Bottom of the lowest band, from local energies, in a rhombohedral lattice with space group R3̄c

A particle in the infinite continuum has H = −∇² + V, where

V = −2.5 C₁ + C₂
C₁ = cos(2x − y) + cos(x − 2y) + cos(x + y)
C₂ = cos(3x − 2y − z) − cos(3x − y + z) − cos(2x − 3y − z) + cos(2x + y + z) + cos(x − 3y + z) − cos(x + 2y − z)

The coordinates are the phases bᵢ·r of the conventional cell's reciprocal basis, so ∇² = ∂x² + ∂x∂y + ∂y² + 0.75∂z², with energies in units of ħ²b₁²/2m. Reciprocal vectors G = (h, j, l) have integer entries with j + l − h divisible by 3, and |G|² = h² + hj + j² + 0.75l². Bound the least energy E₀, which is measured from V's mean.

Bounds are rounded outwards (lower ones down, upper ones up). Percentages come from the printed numbers.

Term by term V ≥ −(2.5×3 + 1×6) = −13.5, and subdividing the cell proves V ≥ v = −7.51. To improve on E₀ ≥ −7.51, write H = (∇ + ∇S)†·(∇ + ∇S) + ε, with S real and periodic. Here ε = V + ∇²S − |∇S|² is the local energy of exp(−S). The first term is nonnegative and annihilates exp(−S), so min ε ≤ E₀ ≤ max ε (Barta).

Build S from C₁ and C₂. Each symmetrized wave C below has −∇²C = tC, so its coefficient in ∇Cᵢ·∇Cⱼ is that in CᵢCⱼ times (tᵢ + tⱼ − t)/2.

wave | t | size at most
C₁ | 3 | 3
C₂ | 7.75 | 6
C₃ = cos(x − 2z) + cos(y + 2z) + cos(x − y + 2z) | 4 | 3
C₄ = cos 3x + cos 3y + cos(3x − 3y) | 9 | 3
C₅ = cos(3x − 2y + 2z) + cos(3x − y − 2z) + cos(2x − 3y + 2z) + cos(2x + y − 2z) + cos(x − 3y − 2z) + cos(x + 2y + 2z) | 10 | 6
C₆ = cos(4x − 2y) + cos(2x − 4y) + cos(2x + 2y) | 12 | 3
C₇ = cos(4x − 3y + z) − cos(4x − y − z) − cos(3x − 4y + z) + cos(3x + y − z) + cos(x − 4y − z) − cos(x + 3y + z) | 13.75 | 6
C₈ = cos(4x − 2z) + cos(4y + 2z) + cos(4x − 4y + 2z) | 19 | 3
C₉ = cos(5x − 3y − z) − cos(5x − 2y + z) − cos(3x − 5y − z) + cos(3x + 2y + z) + cos(2x − 5y + z) − cos(2x + 3y − z) | 19.75 | 6
C₁₀ = cos(5x − 4y) + cos(5x − y) + cos(4x − 5y) + cos(4x + y) + cos(x − 5y) + cos(x + 4y) | 21 | 6
C₁₁ = cos(6x − 3y) + cos(3x − 6y) + cos(3x + 3y) | 27 | 3
C₁₂ = cos(5x + 2z) + cos(5y − 2z) + cos(5x − 5y − 2z) | 28 | 3
C₁₃ = cos(6x − 4y − 2z) + cos(6x − 2y + 2z) + cos(4x − 6y − 2z) + cos(4x + 2y + 2z) + cos(2x − 6y + 2z) + cos(2x + 4y − 2z) | 31 | 6

C₁² = 3/2 + C₁ + C₄ + (1/2) C₆, so |∇C₁|² = 9/2 + (3/2) C₁ − (3/2) C₄ − (3/2) C₆
C₁C₂ = −(1/2) C₂ − (1/2) C₇ + (1/2) C₉, so ∇C₁·∇C₂ = −(3/4) C₂ + (3/4) C₇ − (9/4) C₉
C₂² = 3 − C₁ − C₃ + C₅ − C₆ − C₈ + C₁₀ − C₁₁ − C₁₂ + (1/2) C₁₃, so |∇C₂|² = 93/4 − (25/4) C₁ − (23/4) C₃ + (11/4) C₅ − (7/4) C₆ + (7/4) C₈ − (11/4) C₁₀ + (23/4) C₁₁ + (25/4) C₁₂ − (31/8) C₁₃

For S = s₁C₁ + s₂C₂, ε has mean −4.5 s₁² − 23.25 s₂², and its terms include C₁ times −2.5 − 3 s₁ − 1.5 s₁² + 6.25 s₂² and C₂ times 1 − 7.75 s₂ + 1.5 s₁s₂.

The coefficients −5/6 and 4/31 would make ∇²S cancel V. Tuned for a term-by-term estimate, S = −0.15 C₁ + 0.12 C₂ gives
ε = −0.43605 − 1.99375 C₁ + 0.043 C₂ + 0.0828 C₃ + 0.03375 C₄ − 0.0396 C₅ + 0.05895 C₆ + 0.027 C₇ − 0.0252 C₈ − 0.081 C₉ + 0.0396 C₁₀ − 0.0828 C₁₁ − 0.09 C₁₂ + 0.0558 C₁₃.
The waves add up to at most 8.818 in size, so E₀ ≥ −9.26, which is no better than v.

Tuned for the true minimum, S = −0.46 C₁ + 0.061 C₂ gives
ε = −1.03871325 − 1.41414375 C₁ + 0.48516 C₂ + 0.02139575 C₃ + 0.3174 C₄ − 0.01023275 C₅ + 0.32391175 C₆ + 0.04209 C₇ − 0.00651175 C₈ − 0.12627 C₉ + 0.01023275 C₁₀ − 0.02139575 C₁₁ − 0.02325625 C₁₂ + 0.014418875 C₁₃.
Subdivision proves −3.78 ≤ ε ≤ 3.1 everywhere.

Since min ε is concave in S, it can be maximized numerically, and then proved by subdivision. The listed waves join S in order of their terms' sizes in the last ε above. The shortfall is measured from the upper end of −3.2409 ≤ E₀ ≤ −3.2408, which Ritz's method and a Schur complement give in 553 fully symmetric functions (the ground state is positive, so it has that symmetry).

waves in S | rounded coefficients of C₁, C₂ | E₀ ≥ | relative shortfall | time
C₁ and C₂ | −0.45, 0.061 | −3.77 | 16% | 0.6 s
+ C₄, C₆ | −0.55, 0.066 | −3.55 | 9.5% | 1.3 s
+ C₇, C₉, C₁₃ | −0.59, 0.079 | −3.46 | 6.8% | 0.7 s
+ C₃, C₅, C₈, C₁₀, C₁₁, C₁₂ | −0.65, 0.081 | −3.338 | 3.0% | 0.8 s

The dual of the first row minimizes the energy over densities subject only to the uncertainty relation ⟨−∇²⟩ ≥ (9/4) ⟨C₁⟩²/⟨9/2 + (3/2) C₁ − (3/2) C₄ − (3/2) C₆⟩ and those for other mixtures of C₁ and C₂. These means are uncertified:

mean of | relaxed density | ground state
C₁ | 2.0 | 2.0
C₂ | −0.20 | −0.12
−∇² | 1.4 | 1.8

Second-order perturbation theory gives −2.5²×(3/2)/3 − 1²×3/7.75 ≈ −3.512, which is provably too low, by about 8.4% of |E₀|.